A ring of 19 squares around 1/10 of a flux quantum

· · A B · ·
· C D E F ·
G H ○ I J ·
· K ○ ○ L ·
M N O P Q R
· S · · · ·

A flux f = 1/10 threads the hole ○, and the lettered unit squares are field-free, with Neumann walls. Bound the lowest eigenvalue λ₁ of the continuum magnetic Laplacian.

Bounds, including those on the difference between two levels, are rounded outwards (lower ones down, upper ones up). Gaps and that difference come from the printed bounds.

For an upper bound, let ψ have constant modulus, and let its phase change only across the strips from the hole to the outside: K, L, O and P of length 1; AD, GH and IJ of length 2; BEI of length 3. They cross at right angles in I, and add like resistors, to Σ1/length = 35/6, so λ₁ ≤ (π/5)²/(19×35/6) ≤ 0.00357.

From below, split ψ into its means on the squares and a remainder, which costs at least π². That gives 1/λ₁ ≤ 1/a + 1/π², where a is the lowest level of the squares' graph Laplacian, with the phase π/5 on NO. Less 0.00193, that matrix has these Gaussian pivots:

square | neighbours | diagonal | pivot
A | B D | 1.99807 | 1.998
B | A E | 1.99807 | 1.498
C | D H | 1.99807 | 1.998
D | A C E | 2.99807 | 1.830
E | B D F I | 3.99807 | 2.358
F | E J | 1.99807 | 1.574
G | H | 0.99807 | 0.998
H | C G K | 2.99807 | 1.287
I | E J | 1.99807 | 1.430
J | F I L | 2.99807 | 1.201
K | H N | 1.99807 | 1.167
L | J Q | 1.99807 | 1.138
M | N | 0.99807 | 0.998
N | K M O S | 3.99807 | 2.119
O | N P | 1.99807 | 1.526
P | O Q | 1.99807 | 1.343
Q | L P R | 2.99807 | 1.313
R | Q | 0.99807 | 0.236
S | N | 0.99807 | 3.3×10⁻⁶

All 19 are positive, so a > 0.00193 and λ₁ ≥ 0.00192. On Crouzeix–Raviart triangles of diameter h:

h | edges | Liu's bound | linear Ritz | gap/Ritz | time
1 | 131 | 0.00213 | 0.00274 | 22% | 30 ms
1/2 | 490 | 0.00228 | 0.00253 | 9.9% | 50 ms
1/4 | 1892 | 0.002351 | 0.002450 | 4.0% | 0.1 s
1/8 | 7432 | 0.002379 | 0.002419 | 1.7% | 0.4 s

Given Liu's bound on a higher level, Lehmann–Goerisch with quartic elements encloses two.

f | graph bound | given | λ₁ | λ₂ | strips' bound
1/10 | 0.00192 | λ₃ ≥ 0.271 | 0.002398 to 0.002399 | 0.1709 to 0.1711 | 6π²/16625 ≤ 0.00357
1/5 | 0.00767 | λ₃ ≥ 0.301 | 0.009549 to 0.009550 | 0.1422 to 0.1423 | 24π²/16625 ≤ 0.0143
3/10 | 0.0170 | λ₃ ≥ 0.333 | 0.02129 to 0.02130 | 0.1124 to 0.1125 | 54π²/16625 ≤ 0.0321
2/5 | 0.0299 | λ₃ ≥ 0.358 | 0.03714 to 0.03715 | 0.08522 to 0.08523 | 96π²/16625 ≤ 0.0570
9/20 | 0.0371 | λ₃ ≥ 0.365 | 0.04587 to 0.04588 | 0.07358 to 0.07360 | 243π²/33250 ≤ 0.0722
1/2 | 0.0420 | λ₃ ≥ 0.368 | 0.05134 to 0.05135 | 0.06714 to 0.06716 | 6π²/665 ≤ 0.0891

At f = 1/2 they avoid crossing by 0.0157 to 0.0159, and the lower quartic state has these probabilities, in percent and uncertified:

   ·    ·  9.9 10.0    ·    ·
   ·  7.9  9.1  9.3  8.8    ·
 6.2  5.9    ○  8.3  7.3    ·
   ·  3.2    ○    ○  4.3    ·
 1.7  1.4  0.2  0.5  2.1  2.7
   ·  1.2    ·    ·    ·    ·